A lower bound worked in full for nitryl fluoride (NO₂F), (4e, 4o)

The model geometry is planar C2v, with these bond lengths in Å: N–F 1.43; each N–O 1.17. Angle: O1–N–O2 135°. H is the Coulomb Hamiltonian of 4 electrons in the 4 natural orbitals of a ¹A₁ CASSCF/def2-SVP solution, with 14 inner orbitals (7 a₁, 2 b₁, 5 b₂) kept full.

Orbitals (C2v labels; main atomic weights):
1 (a₁): σ(N–F); F 2p 65%, N 2p 22%
2 (a₂): nonbonding π; O 2p 99%
3 (b₁): π*(N–O); O 2p 54%, N 2p 41%
4 (a₁): σ*(N–F); N 2p 34%, F 2p 32%, N 2s 16%

With E_pq = Σ_σ a†_pσ a_qσ, and leaving out the constant energy of the nuclei and inner orbitals, H = Σ h_pq E_pq + ½ Σ (pq|rs)(E_pq E_rs − δ_qr E_ps). The integrals below, rounded to whole millihartrees (mEh), define this finite model, whose lower bounds say nothing about the continuum. Those not related to them by permutation symmetry are zero.
h₁₁ = −2171, h₂₂ = −1641, h₃₃ = −1414, h₄₄ = −1544, h₁₄ = −22
(11|11) = 724, (22|22) = 516, (33|33) = 533, (44|44) = 766, (11|22) = 302, (11|33) = 372, (11|44) = 718, (22|33) = 498, (22|44) = 339, (33|44) = 427
(12|12) = 2, (13|13) = 10, (14|14) = 240, (23|23) = 185, (24|24) = 3, (34|34) = 17
(11|14) = −107, (12|24) = 2, (13|34) = 12, (14|22) = 70, (14|33) = 95, (14|44) = −50

Enclose its lowest singlet energy E by a trial state and a certificate short enough to check.

Energy bounds are rounded outwards (lower ones down, upper ones up), and floors on eigenvalues and the certificate's constant are rounded down. Gaps come from the printed energies.

The determinant Φ with occupations |2200⟩ has E₀ = 2h₁₁ + 2h₂₂ + (11|11) + (22|22) + 4(11|22) − 2(12|12) = −5180. These orthogonal functions have its spin:
E₃₂²Φ/2, with coupling to Φ (23|23) = 185, lies −2h₂₂ + 2h₃₃ − (22|22) + (33|33) − 4(11|22) + 4(11|33) + 2(12|12) − 2(13|13) = 735 above it
E₄₁²Φ/2, with coupling to Φ (14|14) = 240, lies −2h₁₁ + 2h₄₄ − (11|11) + (44|44) − 4(11|22) + 4(22|44) + 2(12|12) − 2(24|24) = 1442 above it
E₃₁²E₄₂²Φ/4, with coupling to Φ 0
On Φ and these, H − E₀ has the lower triangle [0; 185, 735; 240, 0, 1442; 0, 240, 185, 2237]. The coefficients 1, −0.24, −0.16, 0.04 give E ≤ −5180 − 89.7456/1.0848 ≤ −5262.73. Full CI, which is numerically exact, gives E ≤ −5262.841, so the correlation energy E₀ − E is 82.841 mEh.

On 4 electrons, H is a sum over pairs of K = (h + h′)/3 + v, where h and h′ act on the pair's two electrons and v is their repulsion. A singlet has on average 3 singlet and 3 triplet pairs. Each costs at least K's lowest eigenvalue for its spin (the D condition). The normalized pair 11 has 2×(−2171)/3 + 724 = −723.3, and 12 has (−2171 − 1641)/3 + 302 ± 2. Here are K's blocks, as rounded lower triangles, each with a floor on its eigenvalues that was proved by exact elimination.
Singlet 11, 14, 22, 33, 44: [−723.3; −161.7, −280.3; 2.0, 2.8, −578.0; 10.0, 17.0, 185.0, −409.7; 240.0, −81.1, 3.0, 17.0, −263.3] ≥ −851.1
Singlet 12, 24: [−966.7; 64.7, −719.7] ≥ −982.7
Singlet 13, 34: [−813.0; 99.7, −542.0] ≥ −845.8
Singlet 23: at least −335.4
Triplet 12, 24: [−970.7; −60.7, −725.7] ≥ −985.0
Triplet 13, 34: [−833.0; −75.7, −576.0] ≥ −853.7
Triplet 14: at least −760.4
Triplet 23: at least −705.4
So E ≥ −3×982.7 − 3×985.0 = −5903.1, a gap of 773% of the correlation energy.

Holes give the Q condition. The full shell has the Fock elements F₁₁ = −2171 + 724 + 2×302 − 2 + 2×372 − 10 + 2×718 − 240 = 1085, F₂₂ = −1641 + 516 + 2×302 − 2 + 2×498 − 185 + 2×339 − 3 = 963, F₃₃ = −1414 + 533 + 2×372 − 10 + 2×498 − 185 + 2×427 − 17 = 1501, F₄₄ = −1544 + 766 + 2×718 − 240 + 2×339 − 3 + 2×427 − 17 = 1930 and F₁₄ = 137, and the energy tr(h + F) = −1291. Its 4 holes have −F for h and the same repulsion, and form 3 singlet and 3 triplet pairs.
Singlet 11, 14, 22, 33, 44: [0.7; −215.9, −47.0; 2.0, 2.8, −126.0; 10.0, 17.0, 185.0, −467.7; 240.0, −135.3, 3.0, 17.0, −520.7] ≥ −621.2
Singlet 12, 24: [−378.7; 26.3, −622.3] ≥ −625.2
Singlet 13, 34: [−480.0; 61.3, −699.7] ≥ −715.7
Singlet 23: at least −138.4
Triplet 12, 24: [−382.7; −22.3, −628.3] ≥ −630.4
Triplet 13, 34: [−500.0; −37.3, −733.7] ≥ −739.6
Triplet 14: −527.0
Triplet 23: at least −508.4
So E ≥ −1291 − 3×715.7 − 3×739.6 = −5656.9, a gap of 476%.

Subtracting squares first does better. Let γ_pq = ⟨E_pq⟩ and Γ_pq,rs = Σ_στ ⟨a†_pσ a†_qτ a_sτ a_rσ⟩ = Γ_qp,sr = Γ_rs,pq in a real state, so that ⟨H⟩ = Σ h_pq γ_pq + ½ Σ (pr|qs) Γ_pq,rs. ‖B‖² is ⟨B†B⟩ summed over any spin components, P†_pq = a†_p↑a†_q↓ + a†_q↑a†_p↓ (one term if p = q), and σ_pq = a†_p σ a_q with Pauli's matrices.
s₁ = ‖P†₂₂ + 0.25P†₃₃‖² = 1.0625 − γ₂₂ − 0.0625γ₃₃ + 0.5Γ₂₂,₂₂ + 0.03125Γ₃₃,₃₃ + 0.25Γ₂₂,₃₃
s₂ = ‖P†₁₁ − 0.83P†₁₄ + 0.15P†₄₄‖² = 2.4003 − 1.6889γ₁₁ − 0.7114γ₄₄ + 1.909γ₁₄ + 0.5Γ₁₁,₁₁ + 0.6889Γ₁₄,₁₄ + 0.6889Γ₁₄,₄₁ + 0.01125Γ₄₄,₄₄ − 1.66Γ₁₁,₁₄ + 0.15Γ₁₁,₄₄ − 0.249Γ₁₄,₄₄
s₃ = ‖σ₁₄ − 0.16σ₄₁ − 0.01σ₂₂‖² = 0.0768γ₁₁ + 0.0003γ₂₂ + 3γ₄₄ − 2.0512Γ₁₄,₁₄ − 1.0256Γ₁₄,₄₁ − 0.0003Γ₂₂,₂₂ + 0.96Γ₁₁,₄₄ + 0.0336Γ₁₂,₂₄ + 0.0168Γ₁₂,₄₂
s₄ = ‖σ₂₂ + 0.01σ₁₄‖² = 3γ₂₂ + 0.0003γ₄₄ − 0.0002Γ₁₄,₁₄ − 0.0001Γ₁₄,₄₁ − 3Γ₂₂,₂₂ − 0.04Γ₁₂,₂₄ − 0.02Γ₁₂,₄₂
s₅ = ‖E₁₄ + 0.16E₄₁ + 0.04E₃₃‖² = 0.0256γ₁₁ + 0.0016γ₃₃ + γ₄₄ + 1.0256Γ₁₄,₄₁ + 0.0016Γ₃₃,₃₃ + 0.32Γ₁₁,₄₄ + 0.0928Γ₁₃,₄₃

In ⟨H⟩ − 466.1s₁ − 194s₂ − 101.8s₃ − 8.5s₄ − 249s₅, these coefficients change:
constant: −1.0625×466.1 − 2.4003×194 ≥ −960.89
γ₁₁: −2171 + 1.6889×194 − 0.0768×101.8 − 0.0256×249 ≈ −1857.55
γ₂₂: −1641 + 466.1 − 0.0003×101.8 − 3×8.5 ≈ −1200.43
γ₃₃: −1414 + 0.0625×466.1 − 0.0016×249 ≈ −1385.27
γ₄₄: −1544 + 0.7114×194 − 3×101.8 − 0.0003×8.5 − 249 ≈ −1960.39
γ₁₄: −44 − 1.909×194 ≈ −414.35
Γ₁₁,₁₁: 362 − 0.5×194 = 265
Γ₁₄,₁₄: 718 − 0.6889×194 + 2.0512×101.8 + 0.0002×8.5 ≈ 793.17
Γ₁₄,₄₁: 240 − 0.6889×194 + 1.0256×101.8 + 0.0001×8.5 − 1.0256×249 ≈ −44.61
Γ₂₂,₂₂: 258 − 0.5×466.1 + 0.0003×101.8 + 3×8.5 ≈ 50.48
Γ₃₃,₃₃: 266.5 − 0.03125×466.1 − 0.0016×249 ≈ 251.54
Γ₄₄,₄₄: 383 − 0.01125×194 ≈ 380.82
Γ₁₁,₁₄: −214 + 1.66×194 = 108.04
Γ₁₁,₄₄: 240 − 0.15×194 − 0.96×101.8 − 0.32×249 ≈ 33.49
Γ₁₂,₂₄: 4 − 0.0336×101.8 + 0.04×8.5 ≈ 0.92
Γ₁₂,₄₂: 140 − 0.0168×101.8 + 0.02×8.5 ≈ 138.46
Γ₁₃,₄₃: 190 − 0.0928×249 ≈ 166.89
Γ₁₄,₄₄: −100 + 0.249×194 ≈ −51.69
Γ₂₂,₃₃: 185 − 0.25×466.1 ≈ 68.48
Sharing each, unrounded, among its equal moments gives new integrals, and a new K.
Singlet 11, 14, 22, 33, 44: [−708.36; −21.27, −524.09; 2.00, 2.83, −699.33; 10.00, 16.97, 68.48, −420.44; 33.49, −134.22, 3.00, 17.00, −545.29] ≥ −715.37
Singlet 12, 24: [−715.33; 0.63, −711.61] ≥ −715.44
Singlet 13, 34: [−698.94; 26.39, −671.22] ≥ −714.89
Singlet 23: at least −178.90
Triplet 12, 24: [−719.33; 0.29, −717.61] ≥ −719.38
Triplet 13, 34: [−718.94; −2.39, −705.22] ≥ −719.35
Triplet 14: at least −434.87
Triplet 23: at least −548.90
So E ≥ −960.89 − 3×715.44 − 3×719.38 = −5265.35, a gap of 3.0%, and with the short trial state −5265.35 ≤ E ≤ −5262.73.

What each square buys, with the weights optimized afresh each time:
square | E ≥ with those up to it | E ≥ with all but it
s₁ | −5533 | −5560
s₂ | −5389.4 | −5518
s₃ | −5279.6 | −5320.9
s₄ | −5268.6 | −5279.6
s₅ | −5265.2 | −5268.6

A semidefinite program over all squares of aa, a†a† and a†a (DQG) certifies −5263.008 (a gap of 0.20%, in 0.08 s). Adding T1 and T2′, the sums of two squares of cubic operators whose three-electron terms cancel, gives −5262.851 (a gap of 0.012%, in 0.2 s).